Two coupled potential curves

(a) A particle on the line with two internal states has H = −d²/dx² + [[V₁, C], [C, V₂]] (ħ²/2m = 1), with V₁ = x² + x, V₂ = 4x² − x and C = x/2. Enclose its lowest energy E₀.
(b) As in (a), with C = x.

Bounds are rounded outwards (lower ones down, upper ones up). Gaps and percentages come from the rounded numbers as printed.

(a) Each channel obeys −d²/dx² ≥ W′ − W² with a W of its own. So with Uᵢ = Vᵢ + Wᵢ′ − Wᵢ², H ≥ E if U₁ > E and (U₁ − E)(U₂ − E) ≥ C² everywhere.

Take W₁ = W₂ = 7x/8 + 3/8, and E = 2/5. Then
  U₁ − E = 15x²/64 + 11x/32 + 107/320 = (15/64)(x + 11/15)² + 5/24
  U₂ − E = 207x²/64 − 53x/32 + 107/320
  (U₁ − E)(U₂ − E) − C² = 3105x⁴/4096 + 741x³/1024 + 3487x²/10240 − 2247x/5120 + 11449/102400 = (x − 1/3)²[(3105/4096)(x + 839/1035)² + 5785/17664] + (1/4)(x − 1/20)² + 7/360
so E₀ ≥ 2/5 = 0.4.

Take W₁ = x + 1/2 and W₂ = x − 1/4, and E = 13/20. Then
  U₁ − E = 1/10
  U₂ − E = 3x² − x/2 + 23/80
  (U₁ − E)(U₂ − E) − C² = x²/20 − x/20 + 23/800 = (1/20)(x − 1/2)² + 13/800
so E₀ ≥ 13/20 = 0.65.

Upper bound. Put exp(−a(x − bᵢ)²/2) in channel i, with overlap exp(−a(b₁ − b₂)²/4). For a = 1, b₁ = −1/2 and b₂ = −1/2, the channels' energies are 1/2 + 1/2 − 1/4 = 3/4 and 1/2 + 2 + 3/2 = 4, and their coupling is −1/4. So E₀ ≤ 19/8 − √((13/8)² + 1/16) = 19/8 − √173/8 < 0.731.

So 0.650 ≤ E₀ ≤ 0.731, a gap of 8.0% of the height above the lower adiabatic curve's minimum (1.01). Numerically (uncertified) E₀ ≈ 0.7241. On the same scale the lower bounds 0.400 and 0.650 miss it by 32% and 7.3%, and the upper by 0.68%.

(b) Take W₁ = W₂ = 3x/4 + 1/4, and E = 1/4. Then
  U₁ − E = 7x²/16 + 5x/8 + 7/16 = (7/16)(x + 5/7)² + 3/14
  U₂ − E = 55x²/16 − 11x/8 + 7/16
  (U₁ − E)(U₂ − E) − C² = 385x⁴/256 + 99x³/64 − 21x²/128 − 21x/64 + 49/256 = (385/256)(x² + 18x/35 − 1/5)² + (3/4480)(x − 14)² + 5x²/128
so E₀ ≥ 1/4 = 0.25.

Take W₁ = 5x/6 + 1/2 and W₂ = x, and E = 2/5. Then
  U₁ − E = 11x²/36 + x/6 + 11/60 = (11/36)(x + 3/11)² + 53/330
  U₂ − E = 3x² − x + 3/5
  (U₁ − E)(U₂ − E) − C² = 11x⁴/12 + 7x³/36 − 13x²/30 − x/12 + 11/100 = (11/12)(x² + 7x/66 − 1/4)² + (349/23760)(x − 825/698)² + 8987/279200
so E₀ ≥ 2/5 = 0.4.

For a = 1, b₁ = −1/2 and b₂ = −1/2, the channels' energies are 1/2 + 1/2 − 1/4 = 3/4 and 1/2 + 2 + 3/2 = 4, and their coupling is −1/2. So E₀ ≤ 19/8 − √((13/8)² + 1/4) = 19/8 − √185/8 < 0.675.

So 0.400 ≤ E₀ ≤ 0.675, a gap of 27% of the height above the lower adiabatic curve's minimum (1.03). Numerically (uncertified) E₀ ≈ 0.6456. On the same scale the lower bounds 0.250 and 0.400 miss it by 38% and 24%, and the upper by 2.9%.